Positive operators on three qubits: is AB + BA ≥ 0?

X, Y, Z are Pauli matrices, and a string is a product of them. Show that A and B are nonnegative, and decide whether AB + BA ≥ 0, as it would be for numbers.
  (a) A = 8 − 3Z₂ + Z₃ − 4Z₂Z₃; B = 8 − 3X₁ + 4X₂ + 3Z₁Z₂
  (b) A = 8 + Z₂ + 4Z₃ − 3Z₂Z₃; B = 7 + 4X₁ + 2X₂ − Z₁Z₂
  (c) A = 8 − 4Z₂ − 3Z₃ − Z₂Z₃; B = 5 + X₁ − 3X₂ − 2Z₁Z₂
  (d) A = 7 + 3Z₂ + 3Z₃ − Z₂Z₃; B = 7 − X₁ − 4X₂ + 3Z₁Z₂

Bounds are rounded outwards (lower ones down, upper ones up).

(a) A sum Σ aP of mutually anticommuting strings squares to Σ a², so it is at least −√(Σ a²). Splitting the terms into such groups,
  −3Z₂ + Z₃ − 4Z₂Z₃ ≥ −8 (term by term)
and A ≥ 0. Likewise
  4X₂ + 3Z₁Z₂ ≥ −√(16 + 9) = −5
  −3X₁ ≥ −3
and B ≥ 0. If A and B commuted, that would settle it. But AB − BA = −24iY₂ − 32iY₂Z₃.

Anticommuting pairs drop out of the symmetric product: AB + BA = 128 + 18X₁Z₂ − 18Z₁ − 48Z₂ − 6X₁Z₃ + 8X₂Z₃ + 6Z₁Z₂Z₃ + 16Z₃ + 24X₁Z₂Z₃ − 24Z₁Z₃ − 64Z₂Z₃ − 48X₁ + 64X₂ + 48Z₁Z₂. The question is whether M = AB + BA = 128 + 2H is nonnegative, where H = 9X₁Z₂ − 9Z₁ − 24Z₂ − 3X₁Z₃ + 4X₂Z₃ + 3Z₁Z₂Z₃ + 8Z₃ + 12X₁Z₂Z₃ − 12Z₁Z₃ − 32Z₂Z₃ − 24X₁ + 32X₂ + 24Z₁Z₂.

Take the state (unnormalized, with Z = 1 on ↑):
  5|↑↑↑⟩ − 3|↑↓↑⟩ + 6|↓↑↑⟩ − 2|↓↓↑⟩ on sites 1, 2 and 3, with ⟨X₁⟩ = ⟨X₁Z₃⟩ = 36/37, ⟨Z₁⟩ = ⟨Z₁Z₃⟩ = −3/37, ⟨X₂⟩ = ⟨X₂Z₃⟩ = −27/37, ⟨Z₂⟩ = ⟨X₁Z₂⟩ = ⟨Z₂Z₃⟩ = ⟨X₁Z₂Z₃⟩ = 24/37, ⟨Z₃⟩ = 1, ⟨Z₁Z₂⟩ = ⟨Z₁Z₂Z₃⟩ = −8/37
This gives ⟨H⟩ = 9·(24/37) − 9·(−3/37) − 24·(24/37) − 3·(36/37) + 4·(−27/37) + 3·(−8/37) + 8 + 12·(24/37) − 12·(−3/37) − 32·(24/37) − 24·(36/37) + 32·(−27/37) + 24·(−8/37) = −2641/37 ≤ −71.3783. Then ⟨M⟩ = 128 + 2·(−2641/37) = −546/37 ≤ −14.7567, so the inequality is false. M's least eigenvalue (uncertified) is about −14.831.

(b) Grouping the terms,
  Z₂ + 4Z₃ − 3Z₂Z₃ ≥ −8 (term by term)
and A ≥ 0. Likewise
  4X₁ − Z₁Z₂ ≥ −√(16 + 1) = −√17
  2X₂ ≥ −2
and B ≥ 5 − √17 ≥ 0.87. But AB − BA = 4iY₂ − 12iY₂Z₃.

Now AB + BA = 112 + 8X₁Z₂ − 2Z₁ + 14Z₂ + 32X₁Z₃ + 16X₂Z₃ − 8Z₁Z₂Z₃ + 56Z₃ − 24X₁Z₂Z₃ + 6Z₁Z₃ − 42Z₂Z₃ + 64X₁ + 32X₂ − 16Z₁Z₂. The question is whether M = AB + BA = 112 + 2H is nonnegative, where H = 4X₁Z₂ − Z₁ + 7Z₂ + 16X₁Z₃ + 8X₂Z₃ − 4Z₁Z₂Z₃ + 28Z₃ − 12X₁Z₂Z₃ + 3Z₁Z₃ − 21Z₂Z₃ + 32X₁ + 16X₂ − 8Z₁Z₂.

Take these blocks side by side:
  |↑⟩ − |↓⟩ on site 1, with ⟨X₁⟩ = −1, ⟨Z₁⟩ = 0
  |↑↓⟩ − 3|↓↓⟩ on sites 2 and 3, with ⟨X₂⟩ = −3/5, ⟨Z₂⟩ = −4/5, ⟨Z₃⟩ = −1, ⟨X₂Z₃⟩ = 3/5, ⟨Z₂Z₃⟩ = 4/5
A term's mean is the product of its parts' means in the blocks. This gives ⟨H⟩ = 4·(−1)·(−4/5) + 7·(−4/5) + 16·(−1)·(−1) + 8·(3/5) + 28·(−1) − 12·(−1)·(4/5) − 21·(4/5) + 32·(−1) + 16·(−3/5) = −292/5 = −58.4. Then ⟨M⟩ = 112 + 2·(−58.4) = −4.8, so the inequality is false. M's least eigenvalue is about −5.015.

(c) Grouping the terms,
  −4Z₂ − 3Z₃ − Z₂Z₃ ≥ −8 (term by term)
and A ≥ 0. Likewise
  −3X₂ − 2Z₁Z₂ ≥ −√(9 + 4) = −√13
  X₁ ≥ −1
and B ≥ 4 − √13 ≥ 0.39. But AB − BA = 24iY₂ + 6iY₂Z₃.

Now AB + BA = 80 − 8X₁Z₂ + 16Z₁ − 40Z₂ − 6X₁Z₃ + 18X₂Z₃ + 12Z₁Z₂Z₃ − 30Z₃ − 2X₁Z₂Z₃ + 4Z₁Z₃ − 10Z₂Z₃ + 16X₁ − 48X₂ − 32Z₁Z₂. The question is whether M = AB + BA = 80 + 2H is nonnegative, where H = −4X₁Z₂ + 8Z₁ − 20Z₂ − 3X₁Z₃ + 9X₂Z₃ + 6Z₁Z₂Z₃ − 15Z₃ − X₁Z₂Z₃ + 2Z₁Z₃ − 5Z₂Z₃ + 8X₁ − 24X₂ − 16Z₁Z₂.

Take the state:
  2|↑↑↑⟩ + |↑↓↑⟩ − 7|↓↑↑⟩ − 3|↓↓↑⟩ on sites 1, 2 and 3, with ⟨X₁⟩ = ⟨X₁Z₃⟩ = −34/63, ⟨Z₁⟩ = ⟨Z₁Z₃⟩ = −53/63, ⟨X₂⟩ = ⟨X₂Z₃⟩ = 46/63, ⟨Z₂⟩ = ⟨Z₂Z₃⟩ = 43/63, ⟨Z₃⟩ = 1, ⟨X₁Z₂⟩ = ⟨X₁Z₂Z₃⟩ = −22/63, ⟨Z₁Z₂⟩ = ⟨Z₁Z₂Z₃⟩ = −37/63
This gives ⟨H⟩ = −4·(−22/63) + 8·(−53/63) − 20·(43/63) − 3·(−34/63) + 9·(46/63) + 6·(−37/63) − 15 + 22/63 + 2·(−53/63) − 5·(43/63) + 8·(−34/63) − 24·(46/63) − 16·(−37/63) = −2930/63 ≤ −46.5079. Then ⟨M⟩ = 80 + 2·(−2930/63) = −820/63 ≤ −13.0158, so the inequality is false. M's least eigenvalue is about −13.152.

(d) Grouping the terms,
  3Z₂ + 3Z₃ − Z₂Z₃ ≥ −7 (term by term)
and A ≥ 0. Likewise
  −4X₂ + 3Z₁Z₂ ≥ −√(16 + 9) = −5
  −X₁ ≥ −1
and B ≥ 1. But AB − BA = −24iY₂ + 8iY₂Z₃.

Now AB + BA = 98 − 6X₁Z₂ + 18Z₁ + 42Z₂ − 6X₁Z₃ − 24X₂Z₃ + 18Z₁Z₂Z₃ + 42Z₃ + 2X₁Z₂Z₃ − 6Z₁Z₃ − 14Z₂Z₃ − 14X₁ − 56X₂ + 42Z₁Z₂. The question is whether M = AB + BA = 98 + 2H is nonnegative, where H = −3X₁Z₂ + 9Z₁ + 21Z₂ − 3X₁Z₃ − 12X₂Z₃ + 9Z₁Z₂Z₃ + 21Z₃ + X₁Z₂Z₃ − 3Z₁Z₃ − 7Z₂Z₃ − 7X₁ − 28X₂ + 21Z₁Z₂.

Take the state:
  |↓↑↓⟩ + 2|↓↓↓⟩ on sites 1, 2 and 3, with ⟨X₁⟩ = ⟨X₁Z₂⟩ = ⟨X₁Z₃⟩ = ⟨X₁Z₂Z₃⟩ = 0, ⟨Z₁⟩ = ⟨Z₃⟩ = −1, ⟨X₂⟩ = 4/5, ⟨Z₂⟩ = ⟨Z₁Z₂Z₃⟩ = −3/5, ⟨Z₁Z₂⟩ = ⟨Z₂Z₃⟩ = 3/5, ⟨Z₁Z₃⟩ = 1, ⟨X₂Z₃⟩ = −4/5
This gives ⟨H⟩ = 9·(−1) + 21·(−3/5) − 12·(−4/5) + 9·(−3/5) + 21·(−1) − 3 − 7·(3/5) − 28·(4/5) + 21·(3/5) = −277/5 = −55.4. Then ⟨M⟩ = 98 + 2·(−55.4) = −12.8, so the inequality is false. M's least eigenvalue is about −13.645.